Pair creation of bosons on a graph of five sites and six bonds

The a are boson annihilation operators. Enclose the lowest eigenvalue E₀ of
  (a) H = 8a₁†a₁ + 6a₂†a₂ + 8a₃†a₃ + 8a₄†a₄ + 8a₅†a₅ + (2a₁a₂ + a₁a₃ + 2a₂a₃ + 2a₂a₄ + a₃a₄ + 2a₃a₅ + h.c.)
  (b) H = 5a₁†a₁ + 5a₂†a₂ + 5a₃†a₃ + 5a₄†a₄ + 5a₅†a₅ + (a₁a₂ + a₁a₃ + a₂a₃ + a₂a₄ + a₃a₄ + a₃a₅ + h.c.)
  (c) H = 7a₁†a₁ + 7a₂†a₂ + 6a₃†a₃ + 7a₄†a₄ + 6a₅†a₅ + (2a₁a₂ + 2a₁a₃ + a₂a₃ + 2a₂a₄ + 2a₃a₄ + 2a₃a₅ + h.c.)

Bounds are rounded outwards (lower ones down, upper ones up). Percentages come from the rounded numbers as printed.

(a) Write |A|² for A†A, and share each pair term between the squares of its two sites:
  |14a₁ + 2a₂† + a₃†|² = 5 + 196a₁†a₁ + 4a₂†a₂ + a₃†a₃ + (28a₁a₂ + 14a₁a₃ + 2a₃†a₂ + h.c.)
  |a₁† + 5a₂ + a₃† + a₄†|² = 3 + a₁†a₁ + 25a₂†a₂ + a₃†a₃ + a₄†a₄ + (5a₁a₂ + a₃†a₁ + a₄†a₁ + 5a₂a₃ + 5a₂a₄ + a₄†a₃ + h.c.)
  |a₁† + 2a₂† + 14a₃ + a₄† + 2a₅†|² = 10 + a₁†a₁ + 4a₂†a₂ + 196a₃†a₃ + a₄†a₄ + 4a₅†a₅ + (2a₂†a₁ + 14a₁a₃ + a₄†a₁ + 2a₅†a₁ + 28a₂a₃ + 2a₄†a₂ + 4a₅†a₂ + 14a₃a₄ + 28a₃a₅ + 2a₅†a₄ + h.c.)
  |2a₂† + a₃† + 14a₄|² = 5 + 4a₂†a₂ + a₃†a₃ + 196a₄†a₄ + (2a₃†a₂ + 28a₂a₄ + 14a₃a₄ + h.c.)
  |a₃† + 7a₅|² = 1 + a₃†a₃ + 49a₅†a₅ + (7a₃a₅ + h.c.)
Subtracting these from H with weights 1/28, 1/5, 1/28, 1/28, 1/7 leaves R, where
  140R = −204 + 107a₁†a₁ + 80a₂†a₂ + 82a₃†a₃ + 107a₄†a₄ + 120a₅†a₅ − (10a₂†a₁ + 28a₃†a₁ + 33a₄†a₁ + 10a₅†a₁ + 20a₃†a₂ + 10a₄†a₂ + 20a₅†a₂ + 28a₄†a₃ + 10a₅†a₄ + h.c.).
Its quadratic part is diagonally dominant, hence nonnegative, so E₀ ≥ −51/35 ≥ −1.4572.

For an upper bound, take (15 − 2a₁†a₂† − a₁†a₃† − 2a₂†a₃† − 2a₂†a₄† − a₃†a₄† − 2a₃†a₅†)|0⟩. With amplitudes v₀ and vᵢⱼ, pair couplings g and frequencies ω, the energy is 2v₀Σ gᵢⱼvᵢⱼ + Σ (ωᵢ + ωⱼ)vᵢⱼ² over the squared norm. So ⟨H⟩ = [30·(−18) + 14·4 + 16 + 14·4 + 14·4 + 16 + 16·4]/243 = −92/81 ≤ −1.1358.

Hence −1.4572 ≤ E₀ ≤ −1.1358, a gap of 28% of the trial energy's depth below the vacuum (at 0). Numerically (uncertified) E₀ ≈ −1.3356, so the upper bound has 62% of the slack.

(b) Take
  |8a₁ + a₂† + a₃†|² = 2 + 64a₁†a₁ + a₂†a₂ + a₃†a₃ + (8a₁a₂ + 8a₁a₃ + a₃†a₂ + h.c.)
  |a₁† + 8a₂ + a₃† + a₄†|² = 3 + a₁†a₁ + 64a₂†a₂ + a₃†a₃ + a₄†a₄ + (8a₁a₂ + a₃†a₁ + a₄†a₁ + 8a₂a₃ + 8a₂a₄ + a₄†a₃ + h.c.)
  |a₁† + a₂† + 8a₃ + a₄† + a₅†|² = 4 + a₁†a₁ + a₂†a₂ + 64a₃†a₃ + a₄†a₄ + a₅†a₅ + (a₂†a₁ + 8a₁a₃ + a₄†a₁ + a₅†a₁ + 8a₂a₃ + a₄†a₂ + a₅†a₂ + 8a₃a₄ + 8a₃a₅ + a₅†a₄ + h.c.)
  |a₂† + a₃† + 8a₄|² = 2 + a₂†a₂ + a₃†a₃ + 64a₄†a₄ + (a₃†a₂ + 8a₂a₄ + 8a₃a₄ + h.c.)
  |a₃† + 8a₅|² = 1 + a₃†a₃ + 64a₅†a₅ + (8a₃a₅ + h.c.)
Subtracting these from H with weights 1/16, 1/16, 1/16, 1/16, 1/16 leaves R, where
  16R = −12 + 14a₁†a₁ + 13a₂†a₂ + 12a₃†a₃ + 14a₄†a₄ + 15a₅†a₅ − (a₂†a₁ + a₃†a₁ + 2a₄†a₁ + a₅†a₁ + 2a₃†a₂ + a₄†a₂ + a₅†a₂ + a₄†a₃ + a₅†a₄ + h.c.).
Its quadratic part is diagonally dominant, hence nonnegative, so E₀ ≥ −3/4 = −0.75.

For an upper bound, take (10 − a₁†a₂† − a₁†a₃† − a₂†a₃† − a₂†a₄† − a₃†a₄† − a₃†a₅†)|0⟩. So ⟨H⟩ = [20·(−6) + 10 + 10 + 10 + 10 + 10 + 10]/106 = −30/53 ≤ −0.5660.

Hence −0.75 ≤ E₀ ≤ −0.5660, a gap of 33% of the trial energy's depth below the vacuum (at 0). Numerically E₀ ≈ −0.6370, so the lower bound has 61% of the slack.

(c) Take
  |5a₁ + a₂† + a₃†|² = 2 + 25a₁†a₁ + a₂†a₂ + a₃†a₃ + (5a₁a₂ + 5a₁a₃ + a₃†a₂ + h.c.)
  |2a₁† + 12a₂ + a₃† + 2a₄†|² = 9 + 4a₁†a₁ + 144a₂†a₂ + a₃†a₃ + 4a₄†a₄ + (24a₁a₂ + 2a₃†a₁ + 4a₄†a₁ + 12a₂a₃ + 24a₂a₄ + 2a₄†a₃ + h.c.)
  |2a₁† + a₂† + 10a₃ + 2a₄† + 2a₅†|² = 13 + 4a₁†a₁ + a₂†a₂ + 100a₃†a₃ + 4a₄†a₄ + 4a₅†a₅ + (2a₂†a₁ + 20a₁a₃ + 4a₄†a₁ + 4a₅†a₁ + 10a₂a₃ + 2a₄†a₂ + 2a₅†a₂ + 20a₃a₄ + 20a₃a₅ + 4a₅†a₄ + h.c.)
  |a₂† + a₃† + 6a₄|² = 2 + a₂†a₂ + a₃†a₃ + 36a₄†a₄ + (a₃†a₂ + 6a₂a₄ + 6a₃a₄ + h.c.)
  |a₃† + 5a₅|² = 1 + a₃†a₃ + 25a₅†a₅ + (5a₃a₅ + h.c.)
Subtracting these from H with weights 1/5, 1/24, 1/20, 1/6, 1/5 leaves R, where
  120R = −235 + 196a₁†a₁ + 70a₂†a₂ + 47a₃†a₃ + 76a₄†a₄ + 96a₅†a₅ − (12a₂†a₁ + 10a₃†a₁ + 44a₄†a₁ + 24a₅†a₁ + 44a₃†a₂ + 12a₄†a₂ + 12a₅†a₂ + 10a₄†a₃ + 24a₅†a₄ + h.c.).
The quadratic part of 120R is (3/2)|−2a₁ − a₂ − 2a₄ + 8a₅|² + (5/14)|−10a₁ − 3a₂ − 2a₃ + 14a₄|² + (10/21)|18a₁ − 3a₂ − 2a₃|² + (1/61)|61a₂ − 49a₃|² + (788/183)|a₃|², so E₀ ≥ −47/24 ≥ −1.9584.

For an upper bound, take (14 − 2a₁†a₂† − 2a₁†a₃† − a₂†a₃† − 2a₂†a₄† − 2a₃†a₄† − 2a₃†a₅†)|0⟩. So ⟨H⟩ = [28·(−21) + 14·4 + 13·4 + 13 + 14·4 + 13·4 + 12·4]/217 = −311/217 ≤ −1.4331.

Hence −1.9584 ≤ E₀ ≤ −1.4331, a gap of 37% of the trial energy's depth below the vacuum (at 0). Numerically E₀ ≈ −1.8192, so the upper bound has 74% of the slack.